Contact forces on a line: energy bounds for AABB and AAABB with masses 1 : 2

Particles on a continuous line, at zero total momentum, have H = Σpᵢ²/2mᵢ − Σgᵢⱼ δ(xᵢ − xⱼ), with ħ = 1, masses m_A = 1 and m_B = 2, and couplings g_AA = 1, g_AB = 2 and g_BB = 1. Like particles are bosons. Bound the bottom E of the spectrum of AABB and AAABB, and test its stability.

Bounds given as decimals are rounded outwards (lower ones down, upper ones up), and decimal values of ε down. Percentages come from the printed numbers.

Pairs. If the kinetic energy is shared out as Σaᵢⱼpᵢⱼ², with pᵢⱼ conjugate to xᵢ − xⱼ, each attractive pair contributes at least −g²/4a. With μ the reduced mass, the naive a = 1/[2μ(N − 1)], for N particles, drops the pairs' overall motion, and Hall and Post's a = (mᵢ + mⱼ)/(2μΣm) does not. Their optimized version also mixes spectators' momenta into each pᵢⱼ (particles are numbered alphabetically). Percentages are gaps to the best upper bound, relative to its size.
For AABB, the attractive pairs AA, AB and BB get a = (1/3, 1/4, 1/6) and E ≥ −3/4 + 4 × (−4) − 3/2 = −73/4 (89%), or a = (1/3, 3/8, 1/3) and E ≥ −3/4 + 4 × (−8/3) − 3/4 = −73/6 (26%). With p₁₂ = (p₁ − p₂)/2, p₁₃ = (p₁ − p₃)/2 − (11/70)p₂ − (3/35)p₄ and p₃₄ = (p₃ − p₄)/2, the shares can be a = (0.24875, 0.43491, 0.20142), rounded down, and E ≥ −11.444 (19%).
For AAABB, the attractive pairs AA, AB and BB get a = (1/4, 3/16, 1/8) and E ≥ 3 × (−1) + 6 × (−16/3) − 2 = −37 (116%), or a = (2/7, 9/28, 2/7) and E ≥ 3 × (−7/8) + 6 × (−28/9) − 7/8 = −133/6 (30%). With p₁₂ = (p₁ − p₂)/2, p₁₄ = (p₁ − p₄)/2 − (1/6)(p₂ + p₃) − (1/9)p₅ and p₄₅ = (p₄ − p₅)/2, the shares can be a = (0.22485, 0.37278, 0.16173), rounded down, and E ≥ −20.98 (23%).

Orderings. Cut space into the orderings of the particles, and split each contact's g into shares y and y′ for the two orderings that meet there. In one ordering, give the particles numbers u that step up by y from left to right. Completing the squares |∂ᵢΨ + 2mᵢuᵢΨ|², with Σmu shifted to 0, absorbs those shares and leaves the energy ε = −2[Σmu² − (Σmu)²/Σm], so E ≥ min ε. One choice is y = g/2. Another is Barta's, 2mᵢuᵢ = −∂ᵢ ln ψ for ψ = exp(−Σκᵢⱼ|xᵢ − xⱼ|) with κ = μg, and then ε is ψ's local energy. Mirror images are counted together.
For AABB, κ = 1/2 (AA), 4/3 (AB) and 1 (BB).
ordering | ε for y = g/2 | 2mu from ψ | its ε
AABB | −27/4 | −19/6, −13/6, 5/3, 11/3 | −137/12
ABAB | −44/3 | −19/6, −1, 1/2, 11/3 | −35/4
ABBA | −27/4 | −19/6, −1, 1, 19/6 | −379/36
BAAB | −51/4 | −11/3, −1/2, 1/2, 11/3 | −251/36
Halving is limited by ABAB, where u = (0, 1, 2, 3) and E ≥ −2[24 − 10²/6] = −44/3 (52%). Barta's choice is limited by AABB, and gives E ≥ −137/12 (18%).
For AAABB, κ = 1/2 (AA), 4/3 (AB) and 1 (BB).
ordering | ε for y = g/2 | 2mu from ψ | its ε
AAABB | −12 | −11/3, −8/3, −5/3, 3, 5 | −121/6
AABAB | −159/7 | −11/3, −8/3, 1/3, 1, 5 | −307/18
AABBA | −12 | −11/3, −8/3, 1/3, 7/3, 11/3 | −331/18
ABAAB | −150/7 | −11/3, −7/3, 0, 1, 5 | −89/6
ABABA | −24 | −11/3, −7/3, 0, 7/3, 11/3 | −97/6
BAAAB | −19 | −5, −1, 0, 1, 5 | −27/2
Halving is limited by ABABA, where u = (0, 1, 2, 3, 4) and E ≥ −2[40 − 14²/7] = −24 (40%). Barta's choice is limited by AAABB, and gives E ≥ −121/6 (18%).

Best shares. Maximizing min ε, with y + y′ ≥ g at each contact, is a convex problem, whose solution is rounded here. The last column compares its multipliers with the orderings' probabilities in the best one-term trial state, each rounded so that they add up to 1. For AABB:
ordering | y | ε | probability
AABB | 0.5, 1.331, 0.5 | −9.691 | 0.319 / 0.299
ABAB | 1.164, 0.669, 0.734 | −9.699 | 0.336 / 0.346
ABBA | 1.266, 0.5, 1.266 | −9.694 | 0.225 / 0.218
BAAB | 0.836, 0.5, 0.836 | −9.686 | 0.120 / 0.137
So E ≥ −9.699, and with six decimals in y, E ≥ −9.693 (0.39%, 0.06 s).
For AAABB:
ordering | y | ε | probability
AAABB | 0.5, 0.5, 1.385, 0.5 | −17.13 | 0.166 / 0.151
AABAB | 0.5, 1.218, 0.615, 0.759 | −17.13 | 0.191 / 0.188
AABBA | 0.5, 1.32, 0.5, 1.241 | −17.13 | 0.279 / 0.272
ABAAB | 1.08, 0.782, 0.5, 0.847 | −17.13 | 0.175 / 0.188
ABABA | 1.153, 0.68, 0.68, 1.153 | −17.14 | 0.132 / 0.136
BAAAB | 0.92, 0.5, 0.5, 0.92 | −17.14 | 0.057 / 0.065
So E ≥ −17.14, and with six decimals in y, E ≥ −17.128 (0.21%, 0.03 s).

Upper bounds. The state exp(−Σ c × gap between neighbours) is continuous if each rate c depends only on the two groups that the gap separates, and an ordering then has weight Π1/c, as does its mirror image.
For AABB, ψ has c = 19/6 (A|ABB), 11/3 (B|AAB), 16/3 (AA|BB) and 25/6 (AB|AB), and the weighted mean of its ε gives E ≤ −9.589. Rates (3.1, 3.9, 5.1, 4.4) give −9.635, and a sum of six such terms gives −9.655 (1 s).
For AAABB, ψ has c = 11/3 (A|AABB), 5 (B|AAAB), 19/3 (AA|ABB), 6 (AB|AAB) and 8 (BB|AAA), and the weighted mean of its ε gives E ≤ −17.01. Rates (3.6, 5.2, 6.2, 6.2, 7.7) give −17.070, and a sum of six such terms gives −17.092 (3.4 s).

Result. The same method bounds the fragments, whose energies are the break-up thresholds. For AABB, −9.693 ≤ E ≤ −9.655. The thresholds obey E(ABB) ≥ −4.217, E(AAB) ≥ −3.622, E(AB) + E(AB) ≥ −2.667 and E(BB) + E(AA) ≥ −0.750, so AABB is stable by at least 5.4. For AAABB, −17.128 ≤ E ≤ −17.092. The thresholds obey E(AABB) ≥ −9.693, E(AAAB) ≥ −7.115, E(AAB) + E(AB) ≥ −4.956 and E(ABB) + E(AA) ≥ −4.467, and the rest are no lower than the last, so AAABB is stable by at least 7.3.